Three charges in a plane: a lower bound from the local energy, built term by term

Particles 1 and 2 move in the xy plane with masses 1 and 2 and charges −1 and −1, around a fixed particle 3 of charge 4. The distances of 1 and 2 from 3 are a and b, and from each other u. Throughout, ∇² stands for Σ∇ᵢ²/mᵢ and ∇f·∇g for Σ∇ᵢf·∇ᵢg/mᵢ, summed over the moving particles. E is the ground-state energy. In units with ħ = 1, in which the Coulomb energy of unit charges at unit distance is 1,
  H = −∇²/2 + V, with V = −4/a − 4/b + 1/u.
A large variational calculation gives E ≈ −84.5708 (computed), and the continuum starts at −64. The task is to prove a lower bound without a basis set.

The configurations are |a − b| ≤ u ≤ a + b. The cosines of the triangle's angles at 1, 2 and 3 are c₁ = (a² + u² − b²)/(2au), c₂ = (b² + u² − a²)/(2bu) and c = (a² + b² − u²)/(2ab). The lowest state is unique and has no nodes, so it is a function of a, b and u. With Δ = ∇²,
  |∇a|² = 1, |∇b|² = 1/2, |∇u|² = 3/2, ∇a·∇b = 0, ∇a·∇u = c₁, ∇b·∇u = c₂/2, Δa = 1/a, Δb = 1/(2b), Δu = 3/(2u).

The local energy of φ = exp(−S) is
  W = Hφ/φ = V + ΔS/2 − |∇S|²/2.
For any state ψ of this form, integration by parts gives ⟨ψ|H − W|ψ⟩ = ∫|∇ψ − ψ∇φ/φ|²/2 ≥ 0, so E ≥ inf W (Barta's inequality). Here S must be finite inside the region. It may have cusps, but no kink across a surface, which would add a delta function to W. W is concave in the coefficients of S, so optimizing them is a convex problem with one constraint for each configuration, and only a few constraints are active. Adding a multiple of f to S changes W at the rate Δf/2 − ∇S·∇f. It can raise the best bound by at most its coefficient times the sum of these rates, weighted by the active constraints' Lagrange multipliers. Limits are for ε → 0⁺. Where W diverges, the constraint is that its leading coefficient is not negative, and the rates are those of that coefficient. The rates use the printed coefficients. Multipliers and optimized values are only computed. The multipliers add up to 1, apart from those where W diverges, and negligible ones are left out. “Proved” means that W ≥ the bound, with its denominators cleared, was verified rigorously for all configurations by Bernstein subdivision. Proved bounds are rounded down, and the gaps and their percentages come from the bounds and E as printed.

Start with S = αa + βb + γu, for which
  W = (α − 8)/(2a) + (β − 16)/(4b) + (3γ + 4)/(4u) − α²/2 − β²/4 − 3γ²/4 − αγc₁ − βγc₂/2.
With γ = 0, β = 16 and α = 8, E ≥ −96 is proved, which leaves a gap of 11 to the computed E.
At the optimum, the active constraints are:
  (1) a = 0.1, b = 1/ε + 0.1, u = 1/ε (particle 2 far away, in line on the same side of 3): W → −α²/2 + αγ − β²/4 − βγ/2 − 3γ²/4 + 5α − 40, multiplier 1
  (2) a = 0.1 + ε, b = ε, u = 0.1 (particle 2 at 3, in line on the same side of 3): εW → β/4 − 4, multiplier 32
  (3) a = ε, b = 0.1 + ε, u = 0.1 (particle 1 at 3, in line on the same side of 3): εW → α/2 − 4, multiplier 6
Constraint (1) lies on a = ℓ, b = 1/ε + ℓ, u = 1/ε for some ℓ, where
  W → (α − 8)/(2ℓ) − (α − γ)²/2 − (β + γ)²/4.

Each new term comes from a scan of simple ones, with constants sized from the variational wave function. Every candidate in turn is added, with all the coefficients roughly optimized, and one is picked by how much of the gap it closes, with a penalty for a long Δf. The other candidates shown are sampled afterwards, favouring those that gain, but leaving out any that beat it or nearly tie. Pairs of the candidates shown are tried too, though some may be skipped. A pair is kept only if it looks clearly better than those tried that include the term picked and have no tiny coefficient. The search also tries dropping a term that it added earlier, or changing any constant in it. These tries are reported only when they are adopted.

Round 1. About 170 candidates are tried for a term δf, including these:
  f = a/(0.5 + b + u), Δf = 1/(a(0.5 + b + u)) − a/(2b(0.5 + b + u)²) − 3a/(2u(0.5 + b + u)²) − 2c₁/(0.5 + b + u)² + 2a(2 + c₂)/(0.5 + b + u)³.
  f = u²/(a + b), Δf = 6/(a + b) − u²/(a(a + b)²) − u²/(2b(a + b)²) − 2u(2c₁ + c₂)/(a + b)² + 3u²/(a + b)³.
  f = b²/(a + u), Δf = 2/(a + u) − b²/(a(a + u)²) − 3b²/(2u(a + u)²) − 2bc₂/(a + u)² + b²(5 + 4c₁)/(a + u)³.
  f = ab/(a + b), Δf = (a − b)(a³ − 2b³)/(2ab(a + b)³).
One more from the sample is left out, because its weighted sum of rates is unreliable.
With all the coefficients optimized again:
  f | rates at (1), (2), (3) | weighted sum | best δ | bound
  a/(0.5 + b + u) | 0, −0.069, 0.71 | 2.1 | no gain (meaning under about 1% of what is left to gain)
  u²/(a + b) | 11, −0.25, −0.5 | 0 | no gain
  b²/(a + u) | −13, 0, −0.5 | −16 | −0.34 | −94.2
  ab/(a + b) | −3, 0.25, 0.5 | 8 | 0.72 | −91.5
Keep ab/(a + b), so that S = αa + βb + γu + δab/(a + b).
With δ = 0.7, γ = 0, β = 15.3 and α = 7.43, E ≥ −91.7 is proved, which leaves a gap of 7.1.
At the optimum, the active constraints are:
  (1) a = 1/ε² + 1/ε, b = 1/ε, u = 1/ε² (both far away, in line on the same side of 3): W → −α²/2 − αγ − β²/4 + βγ/2 − βδ/2 − 3γ²/4 + γδ/2 − δ²/4, multiplier 0.76
  (2) a = 1/ε², b = 1/ε, u = 1/ε² + 1/ε (both far away, in line on opposite sides of 3): W → −α²/2 − αγ − β²/4 − βγ/2 − βδ/2 − 3γ²/4 − γδ/2 − δ²/4, multiplier 0.24
  (3) a = 0.37ε, b = ε, u = 1.37ε (both at 3, in line on opposite sides of 3): the coefficient of 1/ε in W, multiplier 5.3
  (4) a = ε, b = 0.016ε, u = 1.016ε (both at 3, in line on opposite sides of 3): the coefficient of 1/ε in W, multiplier 0.43

Round 2. About 160 candidates are tried for a term ηf, including these:
  f = ln(0.01 + u²), Δf = 6/(0.01 + u²) − 6u²/(0.01 + u²)².
  f = ln(0.2 + a + b), Δf = 1/(a(0.2 + a + b)) + 1/(2b(0.2 + a + b)) − 3/(2(0.2 + a + b)²).
  f = ln(0.05 + a), Δf = 1/(a(0.05 + a)) − 1/(0.05 + a)².
  f = bu/(0.1 + b + u)², Δf = 3b/(2u(0.1 + b + u)²) + u/(2b(0.1 + b + u)²) + c₂/(0.1 + b + u)² − b(9 + 2c₂)/(0.1 + b + u)³ − u(3 + 2c₂)/(0.1 + b + u)³ + 6bu(2 + c₂)/(0.1 + b + u)⁴.
With all the coefficients optimized again:
  f | rates at (1), (2), (3), (4) | weighted sum | best η | bound
  ln(0.01 + u²) | 0, 0, 0, 0 | 0 | no gain
  ln(0.2 + a + b) | 0, 0, 8.0, 81 | 77 | 0.098 | −89.9
  ln(0.05 + a) | 0, 0, 27, 10 | 150 | 0.012 | −90.6
  bu/(0.1 + b + u)² | 0, 0, 0, 0 | 0 | no gain
Keep ln(0.2 + a + b), so that S = αa + βb + γu + δab/(a + b) + η ln(0.2 + a + b).
With η = 0.1, δ = 1, γ = −0.1, β = 15 and α = 7.1, E ≥ −90.1 is proved, which leaves a gap of 5.5.
At the optimum, the active constraints are:
  (1) a = 0.379, b = 0.028, u = 0.351 (in line on the same side of 3): multiplier 0.68
  (2) a = 0.025, b = 0.058, u = 0.083 (in line on opposite sides of 3): multiplier 0.32
  (3) a = 1/ε + ε, b = ε, u = 1/ε (particle 2 at 3, particle 1 far away, in line on the same side of 3): εW → β/4 + δ/4 − 4, multiplier 2

Round 3. About 160 candidates are tried for a term ζf, including these:
  f = (b − u)²/(0.5 + b + u)³, Δf = (b − u)/(b(0.5 + b + u)³) − 3(b − u)/(u(0.5 + b + u)³) + 2(2 − c₂)/(0.5 + b + u)³ − 3(b − u)²/(2b(0.5 + b + u)⁴) − 9(b − u)²/(2u(0.5 + b + u)⁴) + 12(b − u)/(0.5 + b + u)⁴ + 12(2 + c₂)(b − u)²/(0.5 + b + u)⁵.
  f = ln(0.1 + u²), Δf = 60/(1 + 10u²)².
  f = u²/(a + b).
  f = (a − b)²/(0.05 + u), Δf = 2(a − b)/(a(0.05 + u)) − (a − b)/(b(0.05 + u)) + 3/(0.05 + u) − 3(a − b)²/(2u(0.05 + u)²) + 2(a − b)(c₂ − 2c₁)/(0.05 + u)² + 3(a − b)²/(0.05 + u)³.
With all the coefficients optimized again:
  f | rates at (1), (2), (3) | weighted sum | best ζ | bound
  (b − u)²/(0.5 + b + u)³ | 2.4, 2.5, 0 | 2.4 | 0.11 | −89.8
  ln(0.1 + u²) | 8.8, 2.2, 0 | 6.7 | 0.21 | −89.1
  u²/(a + b) | 13.2, −21.8, −0.25 | 1.5 | 0.15 | −89.7
  (a − b)²/(0.05 + u) | −14, 6.5, −0.5 | −8.4 | −0.32 | −87.6
Keep (a − b)²/(0.05 + u), so that S = αa + βb + γu + δab/(a + b) + η ln(0.2 + a + b) + ζ(a − b)²/(0.05 + u).
With ζ = −0.32, η = 0.13, δ = 0.16, γ = −0.44, β = 15.2 and α = 7.2, E ≥ −87.7 is proved, which leaves a gap of 3.1.
At the optimum, the active constraints are:
  (1) a = 0.172, b = 0.035, u = 0.155 (56° apart as seen from 3): multiplier 0.76
  (2) a = 0.033, b = 0.057, u = 0.084 (136° apart as seen from 3): multiplier 0.24
  (3) a = ε + ε², b = ε², u = ε (both at 3, in line on the same side of 3): ε²W → β/4 + δ/4 + 5η/4 − 4, multiplier 4.3
  (4) a = ε², b = ε + ε², u = ε (both at 3, in line on the same side of 3): ε²W → α/2 + δ/2 + 5η/2 − 4, multiplier 2.2
  (5) a = 1/ε + ε, b = ε, u = 1/ε (particle 2 at 3, particle 1 far away, in line on the same side of 3): εW → β/4 + δ/4 − ζ/2 − 4, multiplier 1.6

Round 4. About 160 candidates are tried for a term κf, including these:
  f = ln(0.2 + b + u), Δf = 1/(2b(0.2 + b + u)) + 3/(2u(0.2 + b + u)) − (2 + c₂)/(0.2 + b + u)².
  f = ln(0.05 + u), Δf = 30/(u(1 + 20u)²).
  f = (a − b)²/(0.1 + a + b)², Δf = 2(a − b)/(a(0.1 + a + b)²) − (a − b)/(b(0.1 + a + b)²) + 3/(0.1 + a + b)² − 2(a − b)²/(a(0.1 + a + b)³) − (a − b)²/(b(0.1 + a + b)³) − 4(a − b)/(0.1 + a + b)³ + 9(a − b)²/(0.1 + a + b)⁴.
  f = ln(0.05 + a).
  f = ln(0.03 + a²), Δf = 4/(0.03 + a²) − 4a²/(0.03 + a²)².
  f = u²/(0.5 + a + b)², Δf = 6/(0.5 + a + b)² − 2u²/(a(0.5 + a + b)³) − u²/(b(0.5 + a + b)³) − 4u(2c₁ + c₂)/(0.5 + a + b)³ + 9u²/(0.5 + a + b)⁴.
  f = (b − u)²/(0.5 + a)², Δf = (b − u)/(b(0.5 + a)²) − 3(b − u)/(u(0.5 + a)²) + 2(2 − c₂)/(0.5 + a)² − 2(b − u)²/(a(0.5 + a)³) + 8c₁(b − u)/(0.5 + a)³ + 6(b − u)²/(0.5 + a)⁴.
With all the coefficients optimized again:
  f | rates at (1), (2), (3), (4), (5) | weighted sum | best κ | bound
  ln(0.2 + b + u) | −3.8, −36, 1.3, 0, 0 | −5.9 | −0.073 | −87.4
  ln(0.05 + u) | −10, −78, 0, 0, 0 | −26 | −0.055 | −86.6
  (a − b)²/(0.1 + a + b)² | 14, 35, 0, 0, 0 | 19 | 0.049 | −87.0
  ln(0.05 + a) | −28, 20, 0, 10, 0 | 5.5 | no gain
  ln(0.03 + a²) | −22, 46, 0, 0, 0 | −5.7 | no gain
  u²/(0.5 + a + b)² | 3.7, −0.30, 0, 0, 0 | 2.7 | 0.34 | −86.9
  (b − u)²/(0.5 + a)² | 5.7, 2.7, 0, 0, 0 | 5.0 | 0.17 | −86.9
Keep ln(0.05 + u), so that S = αa + βb + γu + δab/(a + b) + η ln(0.2 + a + b) + ζ(a − b)²/(0.05 + u) + κ ln(0.05 + u).
With κ = −0.055, ζ = −0.46, η = 0.184, δ = 0, γ = −0.23, β = 15.1 and α = 7.08, E ≥ −86.7 is proved, which leaves a gap of 2.1.
At the optimum, the active constraints are:
  (1) a = 0.155, b = 0.044, u = 0.149 (74° apart as seen from 3): multiplier 0.998
  (2) a = 0.0063, b = 0.0035, u = 0.0028 (in line on the same side of 3): multiplier 0.002
  (3) a = 1/ε + ε, b = ε, u = 1/ε (particle 2 at 3, particle 1 far away, in line on the same side of 3): εW → β/4 + δ/4 − ζ/2 − 4, multiplier 7.4
  (4) a = 0.21ε, b = ε, u = 1.21ε (both at 3, in line on opposite sides of 3): the coefficient of 1/ε in W, multiplier 1.4
  (5) a = ε, b = 1/ε + ε, u = 1/ε (particle 1 at 3, particle 2 far away, in line on the same side of 3): εW → α/2 + δ/2 − ζ − 4, multiplier 0.089

Round 5. The term ab/(a + b) now adds little, as the others alone can reach −86.61.
Drop it, so that S = αa + βb + γu + η ln(0.2 + a + b) + ζ(a − b)²/(0.05 + u) + κ ln(0.05 + u).
With κ = −0.055, ζ = −0.46, η = 0.18, γ = −0.23, β = 15.1 and α = 7.1, E ≥ −86.7 is proved, which leaves a gap of 2.1.
At the optimum, the active constraints are:
  (1) a = 0.156, b = 0.044, u = 0.15 (74° apart as seen from 3): multiplier 0.995
  (2) a = 0.0056, b = 0.0032, u = 0.0024 (in line on the same side of 3): multiplier 0.005
  (3) a = 1/ε + ε, b = ε, u = 1/ε (particle 2 at 3, particle 1 far away, in line on the same side of 3): εW → β/4 − ζ/2 − 4, multiplier 7.6
  (4) a = ε², b = ε + ε², u = ε (both at 3, in line on the same side of 3): ε²W → α/2 + 5η/2 − 4, multiplier 6.2
  (5) a = ε + ε², b = ε², u = ε (both at 3, in line on the same side of 3): ε²W → β/4 + 5η/4 − 4, multiplier 0.42

Round 6. About 160 candidates are tried for a term δf, including these:
  f = ln(0.5 + b + u), Δf = 1/(2b(0.5 + b + u)) + 3/(2u(0.5 + b + u)) − (2 + c₂)/(0.5 + b + u)².
  f = ln(0.02 + b²), Δf = 100/(1 + 50b²)².
  f = ln(0.05 + (b − u)²), Δf = (b − u)/(b(0.05 + (b − u)²)) − 3(b − u)/(u(0.05 + (b − u)²)) + 2(2 − c₂)/(0.05 + (b − u)²) + 4(b − u)²(c₂ − 2)/(0.05 + (b − u)²)².
  f = b²/(0.3 + a + u)², Δf = 2/(0.3 + a + u)² − 2b²/(a(0.3 + a + u)³) − 3b²/(u(0.3 + a + u)³) − 4bc₂/(0.3 + a + u)³ + 3b²(5 + 4c₁)/(0.3 + a + u)⁴.
  f = ab/(0.1 + a + b)², Δf = a/(2b(0.1 + a + b)²) + b/(a(0.1 + a + b)²) − 3a/(0.1 + a + b)³ − 6b/(0.1 + a + b)³ + 9ab/(0.1 + a + b)⁴.
  f = a²/(0.1 + b + u), Δf = 4/(0.1 + b + u) − a²/(2b(0.1 + b + u)²) − 3a²/(2u(0.1 + b + u)²) − 4ac₁/(0.1 + b + u)² + 2a²(2 + c₂)/(0.1 + b + u)³.
With all the coefficients optimized again:
  f | rates at (1), (2), (3), (4), (5) | weighted sum | best δ | bound
  ln(0.5 + b + u) | −7.3, 760, 0, 0, 0.5 | −3.3 | no gain
  ln(0.02 + b²) | 9.3, 47, 0, 0, 0 | 9.5 | 0.0091 | −86.56
  ln(0.05 + (b − u)²) | 24, 52, 0, 0, 0 | 24 | 0.015 | −86.43
  b²/(0.3 + a + u)² | 1.1, 9.9, 0, 0, 0 | 1.1 | no gain
  ab/(0.1 + a + b)² | −8.0, 42, 0, 0, 0 | −7.8 | −0.16 | −85.85
  a²/(0.1 + b + u) | −0.82, 16, −0.25, 0, 0 | −2.6 | −0.041 | −86.59
Keep ab/(0.1 + a + b)², so that S = αa + βb + γu + η ln(0.2 + a + b) + ζ(a − b)²/(0.05 + u) + κ ln(0.05 + u) + δab/(0.1 + a + b)².
With δ = −0.16, κ = −0.05, ζ = −0.49, η = 0.2, γ = −0.304, β = 15.085 and α = 7.1, E ≥ −85.91 is proved, which leaves a gap of 1.3.

In all, S = 7.1a + 15.085b − 0.304u + 0.2 ln(0.2 + a + b) − 0.49(a − b)²/(0.05 + u) − 0.05 ln(0.05 + u) − 0.16ab/(0.1 + a + b)²
gives E ≥ −85.91. The gap is 12% of the first one, and 6.5% of the binding energy. Optimized, all the terms give −85.85, and leaving out one that was added earlier would give:
  without ln(0.2 + a + b): −96.0
  without (a − b)²/(0.05 + u): −96.0
  without ln(0.05 + u): −87.0